Do 4dσ and 4fσ cross in PH¹⁵⁺?

An electron in ℝ³ has H = −½Δ − 15/r_A − 1/r_B in atomic units, with A and B fixed R apart. In ξ = (r_A+r_B)/R and η = (r_B−r_A)/R, the level 4dσ has axial angular momentum m = 0, one node in ξ and 2 nodes in η, and 4fσ has m = 0, no node in ξ and 3 nodes in η (the names are those of the united atom). Are their energies E(R) ever equal?

Bounds are rounded outwards (lower ones down, upper ones up). The column "apart by at least" and the percentage come from the printed bounds.

4dσ starts from charge 16's 4d as −8 − (8/7)R². 2sσ, 3pσ and 4dσ never cross, so at large R they end at −225/8 (n = 2 on A), −25/2 (n = 3 on A) and −225/32 (n = 4 on A), 4dσ with parabolic numbers n₁ = 1, n₂ = 2. There it is about −225/32 − 1/R − 2/(5R²).
4fσ starts from charge 16's 4f as −8 − (8/21)R². 1sσ, 2pσ, 3dσ and 4fσ never cross, so at large R they end at −225/2 (n = 1 on A), −225/8 (n = 2 on A), −25/2 (n = 3 on A) and −225/32 (n = 4 on A), 4fσ with parabolic numbers n₁ = 0, n₂ = 3. There it is about −225/32 − 1/R − 6/(5R²).
These series put 4dσ lower at small R and 4fσ lower at large R.

With E = −2p²/R², 2r_Ar_B(H−E) is the sum of X = −∂(ξ²−1)∂ + p²(ξ²−1) − 16Rξ on ξ > 1 and Y = −∂(1−η²)∂ + p²(1−η²) − 14Rη on |η| < 1. 4dσ pairs X's second eigenvalue α with Y's third β, and 4fσ the lowest with the fourth. As α + β grows with p and vanishes at the level, a level is above a trial energy exactly when its α + β > 0 there. On Laguerre and Legendre series, X and Y are diagonal plus a sum of squares. Dropping the squares beyond a cut gives exact floors under α and β, and zeroing the coefficients beyond it gives ceilings.
At R = 0.5 and p = 1.01, 4dσ has α ≤ −7.78 and β ≤ 7.67, so α + β ≤ −0.11; 4fσ has α ≥ −12.98 and β ≥ 13.04, so α + β ≥ 0.06. So 4dσ < −2(1.01/0.5)² < 4fσ.
At R = 0.9 and p = 1.83, 4dσ has α ≥ −10.1 and β ≥ 10.3, so α + β ≥ 0.2; 4fσ has α ≤ −15.68 and β ≤ 15.45, so α + β ≤ −0.23. So 4fσ < −2(1.83/0.9)² < 4dσ.
Hence they cross between 0.5 and 0.9. At 0.9, cuts at N Laguerre and L Legendre terms give:
N | L | 4fσ | 4dσ | apart by at least | time
3 | 5 | [−9.66, −7.89] | [−8.89, −7.84] | overlap | 5 ms
3 | 7 | [−8.56, −8.45] | [−8.17, −8.04] | 0.28 | 5 ms
4 | 9 | [−8.466, −8.465] | [−8.094, −8.093] | 0.371 | 5 ms

Bisecting [0.5, 0.9], with cuts that enclose each level to 1/30 of their difference before rounding:
R | 4dσ | 4fσ | lower | N, L (each the larger of the two levels')
0.7 | [−8.237, −8.236] | [−8.258, −8.257] | 4fσ | 4, 9
0.6 | [−8.28, −8.27] | [−8.18, −8.17] | 4dσ | 4, 8
0.65 | [−8.263, −8.262] | [−8.215, −8.213] | 4dσ | 4, 8
0.68 | [−8.2479, −8.2477] | [−8.2392, −8.2391] | 4dσ | 4, 9
0.69 | [−8.2425, −8.2423] | [−8.2481, −8.2480] | 4fσ | 4, 9
0.685 | [−8.2452, −8.2451] | [−8.2436, −8.2435] | 4dσ | 4, 9
0.688 | [−8.2435, −8.2434] | [−8.2463, −8.2462] | 4fσ | 4, 9
0.686 | [−8.24459, −8.24458] | [−8.24447, −8.24446] | 4dσ | 5, 10
A crossing lies in [0.686, 0.688], a range of 0.29%. The product RE falls as R grows, by the virial theorem, so the energy there is between 0.688×(−8.2435)/0.686 ≥ −8.268 and 0.686×(−8.2445)/0.688 ≤ −8.220, using long cuts for 4dσ's floor at 0.688 and its ceiling at 0.686.

There, uncertified, 4dσ has kinetic energy 7.87, ⟨ξ⟩ = 2.05 and ⟨η⟩ = −0.26 in its eigenfunctions of X and Y, and 4fσ has 8.85, 2.40 and −0.24, so the slopes differ by 0.98/0.686 ≈ 1.4. Both have m = 0, yet the non-crossing rule fails, because α is a further conserved quantity: about −8.88 for 4dσ and −14.0 for 4fσ.

Since RE falls, on a stretch [x, y] the difference 4dσ − 4fσ is at least (y × 4dσ's floor at y − x × 4fσ's ceiling at x)/y:
on [1.36, 1.5], (1.36×8.7 − 1.5×7.74)/1.5 ≥ 0.148;
on [1.25, 1.36], (1.25×8.71 − 1.36×7.81)/1.36 ≥ 0.195;
on [1.154, 1.25], (1.154×8.68 − 1.25×7.86)/1.25 ≥ 0.153;
on [1.078, 1.154], (1.078×8.63 − 1.154×7.92)/1.154 ≥ 0.141;
on [1.017, 1.078], (1.017×8.58 − 1.078×7.97)/1.078 ≥ 0.124;
on [0.968, 1.017], (0.968×8.53 − 1.017×8.01)/1.017 ≥ 0.109;
on [0.928, 0.968], (0.928×8.49 − 0.968×8.05)/0.968 ≥ 0.0891;
on [0.9, 0.928], (0.9×8.46 − 0.928×8.08)/0.928 ≥ 0.124.
That excludes a crossing from 0.9 to 1.5.